Relaxation rate of a birth–death process with inflow

A count n = 0, 1, 2, … rises by one at rate b(n) = 6 (inflow) and falls by one at rate d(n) = n + 2n²/(n² + 4) (decay + sigmoidal predation). Bound the generator's gap Δ, with no cut-off on n.

Bounds are rounded outwards (lower ones down, upper ones up), and the constant B in Hardy's inequality is rounded up. Percentages come from the printed bounds.

For any observable f, the differences f(n+1) − f(n) decay under a tridiagonal matrix whose row n is −d(n), a(n) = b(n) + d(n+1), −b(n+1). Constants drop out, so its lowest level is Δ. A positive trial vector with successive ratios v(n) gives Chen's Barta-type bound Δ ≥ inf κ(n), κ = a(n) − d(n)/v(n−1) − b(n+1)v(n).
With v = 1, κ = (n⁴ + 2n³ + 9n² + 24n + 28)/[(n² + 2n + 5)(n² + 4)], and runs 1.4, 1.6, 18/13, 79/65, 1.12, 1.08, …. Its infimum is the limit n → ∞, so Δ ≥ 1.
With v = 21/20, κ = (10n⁵ + 187n⁴ + 424n³ + 1503n² + 4736n + 4620)/[210(n² + 2n + 5)(n² + 4)], and runs 1.1, 41/30, 1.23, 1.12, 949/870, 445/406, 1.12, …. Its least value is at n = 4, so Δ ≥ 949/870.

From π(n+1)/π(n) = b(n)/d(n+1), the equilibrium π runs 0.014, 0.060, 0.121, 0.165, 0.177, 0.158, 0.121, 0.082, 0.050, 0.027, 0.014, 0.0064, 0.0028, …, with median 4. Hardy's inequality gives Δ ≥ 1/(4B), where B is the largest product of a tail's probability and the resistance Σ1/(πb) between it and the median. From the unrounded π, the largest on each side are 0.1949 × 2.393 for n ≤ 2 and 0.1844 × 3.374 for n ≥ 7. So Δ ≥ 1/(4 × 0.623) ≥ 0.401.

To force κ ≥ x, take p(n) = b(n+1)v(n) from the pivots p(n) = a(n) − x − b(n)d(n)/p(n−1):
n | b | d | a | p at x = 1.15, rounded down | at 1.16, up
0 | 6 | 0 | 7.4 | 6.25 | 6.24
1 | 6 | 1.4 | 9 | 6.506 | 6.494
2 | 6 | 3 | 135/13 | 6.467 | 6.453
3 | 6 | 57/13 | 11.6 | 6.382 | 6.364
4 | 6 | 5.6 | 369/29 | 6.309 | 6.285
5 | 6 | 195/29 | 13.8 | 6.255 | 6.221
6 | 6 | 7.8 | 787/53 | 6.217 | 6.167
7 | 6 | 469/53 | 270/17 | 6.192 | 6.113
8 | 6 | 168/17 | 1437/85 | 6.179 | 6.047
9 | 6 | 927/85 | 233/13 | 6.183 | 5.942
10 | 6 | 155/13 | 18.936 | 6.215 | 5.737
11 | 6 | 12.936 | 738/37 | 6.307 | 5.257
12 | 6 | 516/37 | 3625/173 | 6.536 | 3.877
13 | 6 | 2587/173 | 21.96 | 7.082 | −2.342
14 | 6 | 15.96 | 5259/229 | 8.293 | –
15 | 6 | 3885/229 | 1558/65 | – | –
As p(14) ≥ (4/3)b(15), continue with v = 4/3. Then κ(15 + j) − 1.15 ≥ (5j⁵ + 352j⁴ + 9849j³ + 136458j² + 932116j + 2495240)/[20(j² + 32j + 260)(j² + 30j + 229)] ≥ 0, so Δ ≥ 1.15. The pivot −2.342 shows that a finite block has a level at or below 1.16, so Δ ≤ 1.16.

The same two tests, with x optimized:
pivots kept | tail v | Δ ≥ | Δ ≤ | width over the best upper bound | seconds
3 | 21/20 | 1.090 | 3.87 | 241% | 0.1
6 | 21/20 | 1.120 | 1.95 | 72% | 0.2
9 | 21/20 | 1.141 | 1.35 | 18% | 0.1
11 | 21/20 | 1.1484 | 1.212 | 5.5% | 0.1
14 | 51/50 | 1.15225 | 1.1585 | 0.54% | 0.1
17 | 51/50 | 1.15230 | 1.15265 | 0.030% | 0.1
20 | 51/50 | 1.15231 | 1.15233 | 0.0017% | 0.1

So 1.15231 ≤ Δ ≤ 1.15233, a width of 0.0017% of the upper bound. Hardy reaches 35% of that bound, and v = 21/20 reaches 95%. The test function n has ⟨b⟩/Var n ≈ 6.00/5.17, about 1.01 times that bound (uncertified).